Four electrons on a sphere around a monopole

Four electrons move on a continuous sphere of radius R = 2 bohr, pierced evenly by one flux quantum (all Landau levels, no Zeeman term). In units of R and ħ²/mR², and with kinetic momenta π, H = Σ½πᵢ² + ΣV over six pairs, with V = 2/r along the chord r. E is the lowest level with S = 0, L = 1.

Bounds are rounded outwards (lower ones down, upper ones up). Gaps come from the printed numbers.

Shells l = 1/2, 3/2, 5/2, 7/2, … have energies 0.25, 1.75, 4.25, 7.75, … This symmetry first occurs in the configuration (1/2)³(3/2), and has 1, 1, 2, 3, 5, 1, 3, … multiplets at kinetic energies 2.5, 4, 5.5, 6.5, 8, 9, 9.5, … So r ≤ 2 gives E ≥ 2.5 + 6 × 1 = 8.5.

In Legendre polynomials 1/r = ΣPₖ and r = 4/3 − (4/5)P₁ − (4/21)P₂ − … By exchange symmetry and angular momentum J, that state and the first of some other symmetries have these numbers of pairs.
pair | J | ⟨1/r⟩ = ⟨P₀⟩ + ⟨P₁⟩ + … | ⟨r⟩ | S = 0, L = 1 | S = 1, L = 1 | S = 1, L = 2 | S = 0, L = 2
(1/2)², antisymmetric | 0 | 1 − 1/3 = 2/3 | 8/5 | 3/2 | 3/2 | 3/2 | 3/2
(1/2)², symmetric | 1 | 1 + 1/9 = 10/9 | 56/45 | 3/2 | 3/2 | 3/2 | 3/2
(1/2)(3/2), antisymmetric | 1 | 1 + 0 − 1/5 = 4/5 | 48/35 | 3/2 | 5/4 | 3/4 | 0
(1/2)(3/2), antisymmetric | 2 | 1 − 4/15 − 1/25 = 52/75 | 272/175 | 0 | 5/4 | 7/4 | 3/2
(1/2)(3/2), symmetric | 1 | 1 − 2/9 + 1/5 = 44/45 | 464/315 | 1/4 | 1/2 | 0 | 3/4
(1/2)(3/2), symmetric | 2 | 1 + 2/5 + 1/25 = 36/25 | 176/175 | 5/4 | 0 | 1/2 | 3/4
For S = 0, L = 1, first order is 2.5 + 2 × (1.0000 + 1.6667 + 1.2000 + 0.2444 + 1.8000), so E ≤ 14.323. Bazley's V ≥ Π(ΠV⁻¹Π)⁻¹Π, with Π projecting on this configuration, puts 1/⟨r⟩ for ⟨1/r⟩, giving 2.5 + 2 × (0.9375 + 1.2054 + 1.0938 + 0.1697 + 1.2429) ≈ 11.799, but the untouched levels start at 4, so only that much is proved.

Projecting V + c on all products under a kinetic cut leaves the others above cut − 6c. For example 1/(V + 1.5) ≈ 0.321 − 0.115P₁ − 0.0562P₂ − 0.0327P₃ − … Against Rayleigh–Ritz there, relative to the Coulomb shift 10.5:
cut | multiplets | c | lower | upper | gap | time
6.5 | 4 | 0 | 6.500 | 13.811 | 70% | 40 ms
9.5 | 13 | 0 | 9.500 | 13.298 | 36% | 0.099 s
13 | 32 | 0 | 12.705 | 13.068 | 3.5% | 0.23 s
17.5 | 68 | 0.7 | 12.770 | 13.013 | 2.3% | 0.57 s
22.5 | 142 | 1.5 | 12.816 | 12.985 | 1.6% | 2.1 s
At the last cut c = 0 would give 12.788. Altogether 12.816 ≤ E ≤ 12.985. In the trial state's main configurations, the projected (and trial) state has weight 0.845 (0.812) in (1/2)³(3/2), 0.066 (0.073) in (1/2)(3/2)³, 0.047 (0.060) in (1/2)²(3/2)(5/2), 0.011 (0.015) in (1/2)(3/2)²(5/2) and 0.006 (0.009) in (1/2)²(3/2)(7/2), and its pairs average P₁ ≈ −0.098 (−0.103), P₂ ≈ −0.064 (−0.074) and P₃ ≈ −0.014 (−0.021).

The same method encloses those other symmetries' lowest levels.
symmetry | first in | first order | lowest level | against E
S = 1, L = 1 | (1/2)³(3/2) | 2.5 + 2 × (1.0000 + 1.6667 + 1.0000 + 0.8667 + 0.4889) ≈ 12.545 | [11.594, 11.688] | 1.128 to 1.391 below
S = 1, L = 2 | (1/2)³(3/2) | 2.5 + 2 × (1.0000 + 1.6667 + 0.6000 + 1.2133 + 0.7200) ≈ 12.900 | [11.82, 11.94] | 0.876 to 1.165 below
S = 0, L = 2 | (1/2)³(3/2) | 2.5 + 2 × (1.0000 + 1.6667 + 1.0400 + 0.7333 + 1.0800) ≈ 13.540 | [12.01, 12.13] | 0.686 to 0.975 below